13 repelling beads joined by 24 springs

Classical beads a to m move in three dimensions. Each of the springs ab, aj, al, am, bc, bh, cd, cj, ck, de, dl, dm, ef, ei, fg, fk, fm, gh, gj, hi, hm, ij, ik, kl has the energy r²/2, and each of the 78 pairs of beads adds 1/r, r being their distance. Springs can cross. Enclose the lowest energy E₀.

Bounds are rounded outwards (lower ones down, upper ones up), the best c down, and energies in other dimensions up. Unless stated otherwise, gaps come from the printed bounds.

For any w > 0, 1/r ≥ m(w) − wr²/2 with m = (3/2)w^(1/3), and equality at w = 1/r³. Giving each pair a weight w leaves Σ m(w) plus a quadratic form in the positions, with the matrix Ω = L − L(w), where L is the springs' graph Laplacian and L(w) that of the weights. So Ω ⪰ 0 proves E₀ ≥ Σ m(w).

Equal weights. The degrees are 4, 3, 4, 4, 3, 4, 3, 4, 4, 4, 4, 3, 4, and det(λ − L) = λ(λ³ − 11λ² + 36λ − 35)²(λ³ − 13λ² + 52λ − 65)². Its lowest nonzero root, 1.8013, must cover the eigenvalue 13w of L(w), so w = 0.1385 (rounded down) and E₀ ≥ 60.53.

Paths. There are 24, 48, 6 pairs at graph distances D = 1, 2, 3. Try w = c/D³. By Cauchy–Schwarz a pair's r² is at most D times the sum of r² along a shortest path, so it loads each spring there by c/D², shared equally among such paths. The loads, divided by c, are
aj cd fk hi: 1 + 5/4 + (3/4)/9 = 2.3333
al bh de fg: 1 + 4/4 + (5/4)/9 = 2.1389
am dm fm hm: 1 + 4/4 + 1/9 = 2.1111
bc ei gj kl: 1 + 4/4 + (3/4)/9 = 2.0833
cj ck ij ik: 1 + 4/4 + (1/4)/9 = 2.0278
ab dl ef gh: 1 + 3/4 + (1/2)/9 = 1.8056
Loads up to 1 keep Ω ⪰ 0, so c ≈ 0.4286. The unrounded c gives m ≈ 1.1309, 0.5655, 0.3770 and E₀ ≥ 56.54. Testing Ω directly allows c = 0.6098, for 63.59.

Free weights. E is convex in the Gram matrix of the beads, so its minimum in 12 dimensions is easy to find, and its unrounded distances give the best w, here rounded down.
pairs | D | r | w | m | r in 3D
ab dl ef gh | 1 | 1.238 | 0.526 | 1.2108 | 1.05
aj cd fk hi | 1 | 1.480 | 0.308 | 1.0130 | 1.74
al bh de fg | 1 | 1.433 | 0.339 | 1.0459 | 1.45
am dm fm hm | 1 | 1.354 | 0.403 | 1.1080 | 1.31
bc ei gj kl | 1 | 1.359 | 0.398 | 1.1034 | 1.44
cj ck ij ik | 1 | 1.324 | 0.43 | 1.1322 | 1.15
ac dk fi hj | 2 | 1.422 | 0.347 | 1.0541 | 1.24
ad ah df fh | 2 | 1.783 | 0.176 | 0.8406 | 1.60
af dh | 2 | 2.172 | 0.0975 | 0.6904 | 2.26
ag bd eh fl | 2 | 2.177 | 0.0969 | 0.6890 | 2.51
ai cf dj hk | 2 | 2.255 | 0.0872 | 0.6652 | 2.27
ak ch di fj | 2 | 1.886 | 0.149 | 0.7952 | 1.91
bg bl eg el | 2 | 2.338 | 0.0782 | 0.6414 | 2.35
bi ce gk jl | 2 | 2.188 | 0.0954 | 0.6854 | 2.44
bj cl ek gi | 2 | 1.564 | 0.261 | 0.9586 | 1.46
bk cg ej il | 2 | 2.418 | 0.0707 | 0.6202 | 2.42
bm em gm lm | 2 | 1.831 | 0.162 | 0.8177 | 1.98
ci jk | 2 | 1.544 | 0.271 | 0.9707 | 1.62
cm im jm km | 2 | 1.918 | 0.141 | 0.7807 | 2.02
ae bf dg hl | 3 | 2.695 | 0.051 | 0.5563 | 2.70
be gl | 3 | 2.913 | 0.0404 | 0.5147 | 3.32
Ω has the diagonal 1.243, 0.803, 1.012, 1.243, 0.803, 1.243, 0.803, 1.243, 1.012, 1.012, 1.012, 0.803, 1.176, and exact elimination finds only the positive pivots 1.24, 0.623, 0.560, 0.495, 0.167, 0.778, 0.07, 0.06, 0.03, 0.01, 0.01, 0.006. So E₀ ≥ 67.22. Weights of 14 digits (0.02 s) give 67.26, and with the best of 150 descents in 3D,
67.26 ≤ E₀ ≤ 67.97.

Relative to the upper bound, the gap is 11% with equal weights, 17% with paths, 6.4% with the best c and 1.0% with free weights. The relaxed optimum spans 4 dimensions (numerically), with Σx² = 7.79, 7.79, 3.48, 2.61 along its principal axes. The trial has Σx² = 9.37, 9.37, 4.22. Of the gap, from unrounded values, 11.0% is the quadratic form Ω, and the tangents lose 89.0%, led by the rows of ab (17.3%), aj (16.3%) and cj (12.8%). The best energies found in 1D (97.44) and in 2D (71.63) obey the same bound.